First hole band in a continuum model of twisted bilayer WS₂ at 2.5°, with a 20 meV bias

Take a moiré period of 7.3 nm and a mass of 0.4 mₑ, rounded so that a wave p = (h, j), in reciprocal vectors 60° apart, costs 94|p|² = 94(h² + hj + j²) meV. Summing over g = (1, 0), (−1, 1), (0, −1), and with illustrative couplings, one valley's holes see −42 Σ cos(g·r + 50°) + 10 in layer 1 and −42 Σ cos(g·r − 50°) − 10 in layer 2. Tunnelling out of layer 2 multiplies by −24 Σ exp(iq·r), over q = (−1/3, −1/3), (2/3, −1/3), (−1/3, 2/3). Bloch vector k has p = k + G + K in layer 1 and k + G − K in layer 2, with K = (1/3, 1/3). G is any reciprocal vector. With bands E₁(k) ≤ E₂(k) ≤ …, bound the first one's width W and the gap Δ = min E₂ − max E₁, and test whether the band is topological.

Bounds not marked as approximate are rounded outwards (lower ones down, upper ones up), scaled squared distances up and margins down. Percentages and bounds on W and Δ come from the printed numbers.

The potential is at least −91 and the tunnelling at most 72 in norm, so H ≥ 94|p|² − 163. Using that on the waves beyond a cutoff, in the Schur complement, gives a lower matrix to set against Ritz's. At Γ and ±K, combine each wave with its turns by 120°, which takes (1, 0) to (−1, 1), and by 240°, weighted by 1, ωᵐ and ω²ᵐ, with ω = exp(2πi/3). H conserves this rotation index m, and the waves with |p|² ≤ 1/3 give these small matrices:

k | m | layer: diagonal entry | size of coupling | lowest level ≤ | with more waves
Γ | 0 | 1: 94/3 + 10 − 42 cos 50° ≈ 14.34; 2: 94/3 − 10 − 42 cos 50° ≈ −5.66 | 48 | −44.69 | [−64.13, −64.12]
Γ | 1 | 1: 94/3 + 10 − 42 cos 170° ≈ 82.70; 2: 94/3 − 10 − 42 cos 170° ≈ 62.70 | 24 | 46.70 | [4.64, 4.65]
Γ | 2 | 1: 94/3 + 10 − 42 cos 290° ≈ 26.97; 2: 94/3 − 10 − 42 cos 290° ≈ 6.97 | 24 | −9.03 | [−15.44, −15.43]
K | 0 | 1: 94/3 + 10 − 42 cos 50° ≈ 14.34; 2: −10 | 24√3 | −41.14 | [−68.67, −68.66]
K | 1 | 1: 94/3 + 10 − 42 cos 290° ≈ 26.97 | – | 26.97 | [4.12, 4.13]
K | 2 | 1: 94/3 + 10 − 42 cos 170° ≈ 82.70 | – | 82.70 | [15.28, 15.29]
−K | 0 | 1: 10; 2: 94/3 − 10 − 42 cos 50° ≈ −5.66 | 24√3 | −40.13 | [−66.88, −66.87]
−K | 1 | 2: 94/3 − 10 − 42 cos 290° ≈ 6.97 | – | 6.97 | [−9.38, −9.37]
−K | 2 | 2: 94/3 − 10 − 42 cos 170° ≈ 62.70 | – | 62.70 | [10.94, 10.95]

In the whole zone |k| ≤ 1/√3, and one lower matrix serves for all levels below 6 if the omitted waves lie higher:

waves | omitted waves at least | upper − lower for E₁ and E₂ at the corners
24 | 94(√(13/3) − 1/√3)² − 163 ≈ 50 | up to about 24
42 | 94(√(19/3) − 1/√3)² − 163 ≈ 191 | up to about 0.40
72 | 94(√(31/3) − 1/√3)² − 163 ≈ 491 | up to about 0.0026

The rotations and a mirror with complex conjugation leave 1/6 of the zone, a triangle with corners Γ = (0, 0), K′ = (2/3, −1/3) and K = (1/3, 1/3) (K′ is equivalent to −K). Cut it into cells, and let μ ≤ E₁ be the lower matrix's least eigenvalue. For any point c, μ − 94|k − c|² is concave in k, so its least value at the corners bounds the whole cell. With rounded entries, four triangles give E₁ ≥ −73.43:

corners | μ there | c | 94 × squared distance to c | least difference
Γ, (1/3, −1/6), (1/6, 1/6) | −64.13, −65.94, −66.62 | (0.21, 0.01) | 4.36, 2.32, 1.85 | −68.49
(1/6, 1/6), (1/3, −1/6), K | −66.62, −65.94, −68.67 | (0.33, 0.11) | 1.94, 7.11, 4.76 | −73.43
(1/3, −1/6), (1/2, 0), K | −65.94, −67.42, −68.67 | (0.33, 0.11) | 7.11, 2.10, 4.76 | −73.43
(1/3, −1/6), K′, (1/2, 0) | −65.94, −66.88, −67.42 | (0.52, −0.16) | 3.40, 2.46, 2.15 | −69.57

From above, freeze each cell's lowest state at its centre. Its energy is convex in k, so the corners prove E₁ ≤ −58.91:

corners | frozen state's energy there
Γ, (1/3, −1/6), (1/6, 1/6) | −60.84, −62.98, −63.43
(1/6, 1/6), (1/3, −1/6), K | −65.83, −58.91, −63.69
(1/3, −1/6), (1/2, 0), K | −59.47, −66.73, −63.15
(1/3, −1/6), K′, (1/2, 0) | −63.67, −64.32, −64.56

E₂ is bounded from below like E₁, after adding to the lower matrix a large multiple of the projector on the centre's lowest state, which has rank one. Conversely, E₁ ≤ −68.6691 at K, E₁ ≥ −64.1290 at Γ and E₂ ≤ −15.4320 at Γ, so Δ ≤ 48.6970 and W ≥ 4.5401. The slack is the distance to that, as a share of it. Now bisect the worst cell repeatedly, each half keeping its parent's bound if that is better. Here the corner values and distances aren't rounded.

triangles, at most | min E₁ ≥ | max E₁ ≤ | min E₂ ≥ | W ≤ | slack | time
4 | −73.26 | −58.91 | −16.76 | 14.35 | 216% | 0.2 s
16 | −68.74 | −63.77 | −15.44 | 4.97 | 9.5% | 0.7 s
64 | −68.6700 | −64.1287 | −15.4342 | 4.5413 | 0.026% | 1.9 s

So 4.5401 ≤ W ≤ 4.5413 and 48.6945 ≤ Δ ≤ 48.6970 meV. The band is isolated, with Δ/W ≥ 10, and has m = 0, 0 and 0 at Γ, K and −K. Up to sign, their sum is the Chern number modulo 3, so that is a multiple of 3, perhaps zero.

As the bias (half of which is added to layer 1, and half taken from the last layer) varies from its 20 meV, these are the lowest state's m and the least margin by which it lies below the next:

bias | Γ | K | −K
0 | 0, by 50 | 0, by 64 | 0, by 64
5 | 0, by 49 | 0, by 66 | 0, by 62
15 | 0, by 49 | 0, by 70 | 0, by 59
40 | 0, by 45 | 0, by 80 | 0, by 51
80 | 0, by 39 | 0, by 78 | 0, by 41